Anticommutators of three-fermion operators for the Hubbard model on an infinite decorated chain of three sites per cell

The number of electrons is free. h is the hopping below for each spin, plus U(n↑ − ½)(n↓ − ½) on each site of one cell. H is the sum of h over all shifts of the site numbers by multiples of 3. Enclose the ground-state energy per cell, e₀, for
  (a) the hopping (−4c₁†c₂ − 2c₁†c₅ − 2c₂†c₃ − 3c₂†c₄ − 4c₃†c₆ + h.c.), with U = 16
  (b) the hopping (−4c₁†c₂ − 3c₁†c₅ − 2c₂†c₃ − 4c₂†c₄ − 3c₃†c₆ + h.c.), with U = 8
  (c) the hopping (−4c₁†c₂ − 2c₁†c₅ − 2c₂†c₃ − c₂†c₄ − 2c₃†c₆ + h.c.), with U = 24
  (d) the hopping (−3c₁†c₂ − c₁†c₅ − 3c₂†c₃ − 2c₂†c₄ − 3c₃†c₆ + h.c.), with U = 8

Bounds are rounded outwards (lower ones down, upper ones up). Percentages come from the rounded numbers as printed.

(a) For the annihilator χ of one site and spin, let ζ = 2n − 1 for the opposite spin there. Let η be (U/8)ζχ plus each neighbour's annihilator times a share of that bond's hopping. Then η†η + ηη† is the number r², the sum of the squared coefficients. With A = rχ + η and B = rχ − η, A†A + BB† = 2r(r + K), where K is the site's shares of the bonds plus half its interaction. So K ≥ −r. Take, for one translate of each site,
  at c₄, η = 2ζc₄ − (3/2)c₂ − 2c₅ − c₈, r² = 4 + 9/4 + 4 + 1 = 45/4
  at c₅, η = 2ζc₅ − c₁ − 2c₄ − c₆ − (3/2)c₇, r² = 4 + 1 + 4 + 1 + 9/4 = 49/4
  at c₆, η = 2ζc₆ − 2c₃ − c₅ − 2c₉, r² = 4 + 4 + 1 + 4 = 13
Each bond's two shares add up to its hopping, so H is the sum of the K over sites and spins, and e₀ ≥ −2(3√5/2 + 7/2 + √13) = −7 − 3√5 − 2√13 ≥ −20.9194.

For an upper bound, use a product of dimers, between which hopping has mean 0. A dimer with hopping t and repulsions U and U′ has the ground-state energy −√(4t² + (U + U′)²/16), and a lone electron has −U/4. Take the dimers 1–2, 4–5 and 6–9, repeated every six sites. Averaging over two cells, e₀ ≤ (−√(64 + 64) − √(64 + 64) − √(64 + 64))/2 = −12√2 ≤ −16.9705.

Hence −20.9194 ≤ e₀ ≤ −16.9705, a gap of 79% of the trial energy's depth below the level of separate atoms (at −12).

(b) Take, for one translate of each site,
  at c₄, η = ζc₄ − (3/2)c₂ − (3/2)c₅ − c₈, r² = 1 + 9/4 + 9/4 + 1 = 13/2
  at c₅, η = ζc₅ − 2c₁ − (5/2)c₄ − (3/2)c₆ − (5/2)c₇, r² = 1 + 4 + 25/4 + 9/4 + 25/4 = 79/4
  at c₆, η = ζc₆ − (3/2)c₃ − (1/2)c₅ − (3/2)c₉, r² = 1 + 9/4 + 1/4 + 9/4 = 23/4
So e₀ ≥ −2(√26/2 + √79/2 + √23/2) = −√23 − √26 − √79 ≥ −18.7831.

Take the dimers 2–4, 5–7 and 6–9, repeated every six sites. Averaging over two cells, e₀ ≤ (−√(64 + 16) − √(64 + 16) − √(36 + 16))/2 = −4√5 − √13 ≤ −12.5498.

Hence −18.7831 ≤ e₀ ≤ −12.5498, a gap of 95% of the trial energy's depth below the level of separate atoms (at −6).

(c) Take, for one translate of each site,
  at c₄, η = 3ζc₄ − (1/2)c₂ − 2c₅ − c₈, r² = 9 + 1/4 + 4 + 1 = 57/4
  at c₅, η = 3ζc₅ − c₁ − 2c₄ − c₆ − (1/2)c₇, r² = 9 + 1 + 4 + 1 + 1/4 = 61/4
  at c₆, η = 3ζc₆ − c₃ − c₅ − c₉, r² = 9 + 1 + 1 + 1 = 12
So e₀ ≥ −2(√57/2 + √61/2 + 2√3) = −4√3 − √57 − √61 ≥ −22.2883.

Take the dimers 1–2, 4–5 and 6–9, repeated every six sites. Averaging over two cells, e₀ ≤ (−√(64 + 144) − √(64 + 144) − √(16 + 144))/2 = −2√10 − 4√13 ≤ −20.7467.

Hence −22.2883 ≤ e₀ ≤ −20.7467, a gap of 56% of the trial energy's depth below the level of separate atoms (at −18).

(d) Take, for one translate of each site,
  at c₄, η = ζc₄ − (1/2)c₂ − c₅ − (1/2)c₈, r² = 1 + 1/4 + 1 + 1/4 = 5/2
  at c₅, η = ζc₅ − (1/2)c₁ − 2c₄ − (3/2)c₆ − (3/2)c₇, r² = 1 + 1/4 + 4 + 9/4 + 9/4 = 39/4
  at c₆, η = ζc₆ − (3/2)c₃ − (3/2)c₅ − (3/2)c₉, r² = 1 + 9/4 + 9/4 + 9/4 = 31/4
So e₀ ≥ −2(√10/2 + √39/2 + √31/2) = −√10 − √31 − √39 ≥ −14.9751.

Take the dimers 1–2, 4–5 and 6–9, repeated every six sites. Averaging over two cells, e₀ ≤ (−√(36 + 16) − √(36 + 16) − √(36 + 16))/2 = −3√13 ≤ −10.8166.

Hence −14.9751 ≤ e₀ ≤ −10.8166, a gap of 86% of the trial energy's depth below the level of separate atoms (at −6).